Quenched free energy of a disordered hard-core gas on a ladder

No two neighbouring sites of an infinite two-leg ladder may both be occupied. A step adds a rung, with weight u for a particle on the first leg, v for one on the second, or w if it is empty. Steps are independently of type A with u = 3 or B with u = 6, with probabilities 4/5 and 1/5, and v = 1 and w = 1 throughout. Bound γ = lim ⟨ln Z⟩/N = −βf per step.

Bounds are rounded outwards (lower ones down, upper ones up), and the gaps between them come from the printed numbers.

The state is the last rung, 00, 10 or 01. From the old state (row) to the new (column), the transfer matrices are A = [1 3 1; 1 0 1; 1 3 0] and B = [1 6 1; 1 0 1; 1 6 0].

By Jensen, averaging Z itself bounds γ from above: (4/5)A + (1/5)B = [5 18 5; 5 0 5; 5 18 0]/5 has the characteristic polynomial 5λ³ − 5λ² − 41λ − 18 and top eigenvalue 3.5752, so γ ≤ 1.2741. Multiplying each type's matrix by some c > 0 only adds ⟨ln c⟩ to γ, but can improve this annealed bound (Morita). Annealing shifts the types' frequencies to 0.752 and 0.248, and c = (4, 3) counters that. It gives [19 66 19; 19 0 19; 19 66 0]/5, with eigenvalue 13.4143, and subtracting (4/5) ln 4 + (1/5) ln 3 leaves γ ≤ 1.2676. Such weights on runs of 2, 3 and 4 steps give 1.267503, 1.267486 and 1.2674805. From below, ln Z is convex in the entries' logarithms, so each entry may be replaced by its geometric mean: [1 3.446 1; 1 0 1; 1 3.446 0] has eigenvalue 3.5201, and γ ≥ 1.2584.

End the product of matrices with the column e = (4, 2, 3), which doesn't change γ. A step M after the k steps W multiplies Z by a weighted mean of the ratios of WMe's components to We's, whatever came earlier. So the mean logarithms of the least and greatest ratio bound γ.
k = 0: Ae = (13, 7, 10): 13/4 to 7/2; Be = (19, 7, 16): 7/2 to 16/3. So (4/5) ln(13/4) + (1/5) ln(7/2) ≤ γ ≤ (4/5) ln(7/2) + (1/5) ln(16/3), or 1.193 ≤ γ ≤ 1.338.
k = 1: AAe = (44, 23, 34): 23/7 to 17/5; ABe = (56, 35, 40): 4 to 5; BAe = (65, 23, 55): 23/7 to 55/16; BBe = (77, 35, 61): 61/16 to 5. So (4/5) ln(23/7) + (4/25) ln 4 + (1/25) ln(61/16) ≤ γ ≤ (16/25) ln(17/5) + (1/5) ln 5 + (4/25) ln(55/16), or 1.227 ≤ γ ≤ 1.303.
k = 2: AAAe = (147, 78, 113): 113/34 to 78/23; AABe = (201, 96, 161): 96/23 to 161/34; ABAe = (189, 120, 134): 67/20 to 24/7; ABBe = (243, 138, 182): 138/35 to 91/20; BAAe = (216, 78, 182): 182/55 to 78/23; BABe = (306, 96, 266): 96/23 to 266/55; BBAe = (258, 120, 203): 203/61 to 24/7; BBBe = (348, 138, 287): 138/35 to 287/61. So 1.244 ≤ γ ≤ 1.290.
k = 3: AAAAe = (494, 260, 381): 10/3 to 381/113; AAABe = (650, 362, 489): 489/113 to 181/39; AABAe = (683, 323, 549): 323/96 to 549/161; AABBe = (839, 425, 657): 657/161 to 425/96; ABAAe = (632, 398, 450): 199/60 to 225/67; ABABe = (860, 572, 594): 297/67 to 143/30; ABBAe = (821, 461, 618): 461/138 to 309/91; ABBBe = (1049, 635, 762): 381/91 to 635/138; BAAAe = (728, 260, 615): 10/3 to 615/182; BAABe = (938, 362, 777): 111/26 to 181/39; BABAe = (1043, 323, 909): 323/96 to 909/266; BABBe = (1253, 425, 1071): 153/38 to 425/96; BBAAe = (866, 398, 684): 199/60 to 684/203; BBABe = (1148, 572, 882): 126/29 to 143/30; BBBAe = (1181, 461, 978): 461/138 to 978/287; BBBBe = (1463, 635, 1176): 168/41 to 635/138. So 1.254 ≤ γ ≤ 1.281.

Gaps are relative to the plain annealed bound's excess over the last row's midpoint, 0.0066.
k | sequences | γ ≥ | γ ≤ | gap | time
3 | 16 | 1.254 | 1.281 | 409% | <0.01 s
4 | 32 | 1.260 | 1.275 | 227% | <0.01 s
5 | 64 | 1.2633 | 1.2717 | 127% | <0.01 s
6 | 128 | 1.2650 | 1.2699 | 74% | <0.01 s
7 | 256 | 1.2661 | 1.2689 | 42% | <0.01 s
8 | 512 | 1.2666 | 1.2683 | 26% | <0.01 s
10 | 2,048 | 1.26722 | 1.26773 | 7.7% | 0.01 s
12 | 8,192 | 1.26739 | 1.26756 | 2.6% | 0.06 s
14 | 32,768 | 1.267450 | 1.267505 | 0.83% | 0.2 s
16 | 131,072 | 1.267468 | 1.267487 | 0.29% | 0.8 s
18 | 524,288 | 1.2674749 | 1.2674806 | 0.086% | 3 s

The periodic chain AABAA = [227 447 158; 113 186 86; 179 375 120] grows at 1.2681 per step, above γ. Long pure stretches, with eigenvalues 3.3539 and 4.3258, give 1.2610, below γ.